Quantum energy of a crystal with the three-sublattice triangular structure at T = 1/4

An infinite planar crystal has lattice vectors (1, 1) and (−1, 2) along two unit axes at 60°, with A of mass 4 at (0, 0), B of mass 1 at (1, 0) and C of mass 8 at (2, 0). Each pair along a unit vector n has energy ½κ(n·(u − u′))² in its in-plane displacements, with κ = 1 at distance 1. With ħ and Boltzmann's constant 1, bound W, the excess of the quantum over the classical mean energy per mode.

Bounds are rounded outwards (lower ones down, upper ones up), and the gaps between them come from the printed numbers.

W is the mean of g = T(y coth y − 1), y = 2√x, over the eigenvalues x = ω² of D, the matrix of force constants with each row divided by the mass of its site. As a sum of 2Tx/(x + ν²) over Matsubara frequencies ν, g(x) has derivatives of alternating sign. Since (a − b)² ≤ 2a² + 2b² for each spring, x is at most twice the highest ω² of one atom with the rest clamped, so x ≤ 6.

Site A has three springs to mass 8 and three springs to mass 1, so its own block of D has eigenvalues 3/4, 3/4 and it adds to tr D² 2×(3/4)² + 3×1/32 + 3×1/4 = 63/32.
Site B has three springs to mass 8 and three springs to mass 4, so its own block of D has eigenvalues 3, 3 and it adds to tr D² 2×3² + 3×1/8 + 3×1/4 = 153/8.
Site C has three springs to mass 4 and three springs to mass 1, so its own block of D has eigenvalues 3/8, 3/8 and it adds to tr D² 2×(3/8)² + 3×1/32 + 3×1/8 = 3/4.

For k = 0, 1, …, the moments mₖ = ⟨xᵏ⟩ begin 1, 11/8, 233/64, 1443/128, 147755/4096, 952839/8192. The means of (6 − x)xᵏ begin 37/8, 295/64, 1353/128, 129301/4096, 820221/8192.

A Gauss, Radau or Lobatto rule replaces the spectrum by a few weighted nodes with the same moments up to order K, fixing none, one or both ends of x's range as nodes. The others are the roots of a polynomial that is orthogonal under the weight which vanishes at those ends. The rule integrates a Hermite interpolant of g, whose remainder has one sign, so rules with a node at 0 give lower bounds and the others upper bounds.
K = 1: Lobatto gives (37/48) g(0) + (11/48) g(6), so W ≥ 0.223.
   Gauss gives g(11/8), so W ≤ 0.348.
K = 2: Radau gives (112/233) g(0) + (121/233) g(233/88), so W ≥ 0.293.
   Radau gives 0.9244 g(295/296) + (112/1481) g(6) ≈ 0.248 + 0.074, so W ≤ 0.322.
K = 3: Lobatto gives 0.43583 g(0) + 0.54225 g(1353/590) + 0.021917 g(6) ≈ 0 + 0.2769 + 0.0214, so W ≥ 0.2983.
   Gauss, from the roots of 7168x² − 25672x + 9203, gives 0.6499 g(0.4041) + 0.3501 g(3.177) ≈ 0.0794 + 0.2250, so W ≤ 0.3044.
K = 4: Radau, from the roots of 588992x² − 2243432x + 1110931, gives 0.1535 g(0) + 0.5131 g(0.5851) + 0.3333838 g(3.223876) ≈ 0 + 0.087279 + 0.216407, so W ≥ 0.30368.
   Radau, from the roots of 7246016x² − 25500776x + 8854051, gives 0.64200 g(0.39055) + 0.356534 g(3.12873) + 0.001461 g(6) ≈ 0.075994 + 0.226723 + 0.001424, so W ≤ 0.30415.
K = 5: Lobatto, from the roots of x² − 3.7847615x + 1.8307220, gives 0.1449 g(0) + 0.5195452 g(0.5693604) + 0.3353897 g(3.215401) + 0.0001299 g(6) ≈ 0 + 0.0862779 + 0.2173171 + 0.0001266, so W ≥ 0.303721.
   Gauss, from the roots of 87301632x³ − 374130752x² + 313670096x − 53416105, gives 0.40695 g(0.23001) + 0.26380 g(0.82292) + 0.3292462 g(3.232564) ≈ 0.029441 + 0.060231 + 0.214116, so W ≤ 0.303788.

Gaps are relative to the last row's midpoint, W ≈ 0.304.
K | W ≥ | W ≤ | gap/W
6 | 0.303761 | 0.303778 | 0.0056%
7 | 0.3037661 | 0.3037708 | 0.0015%
8 | 0.30377005 | 0.30377050 | 0.00015%
9 | 0.303770071 | 0.303770113 | 1.4×10⁻⁵%
These rules and 18 exact moments took 0.3 s. The Wigner–Kirkwood series begins 11/24 − 233/720 + 481/1260 − 29551/60480 ≈ 0.02786, with growing terms from the second on. Over a range of T, K = 8 gives:
T | W ≥ | W ≤
1 | 0.109872 | 0.109873
1/2 | 0.197764 | 0.197765
1/4 | 0.303770 | 0.303771
1/8 | 0.392167 | 0.392255
1/16 | 0.4485 | 0.4496

Taking diagonal elements on A alone, with moments 1, 3/4, 63/64, 1137/512, 13419/2048, 685503/32768, …, bounds its kinetic energy per coordinate: 0.224240507 ≤ ⟨p²/2m⟩ ≤ 0.224240534, where classically it is 1/8.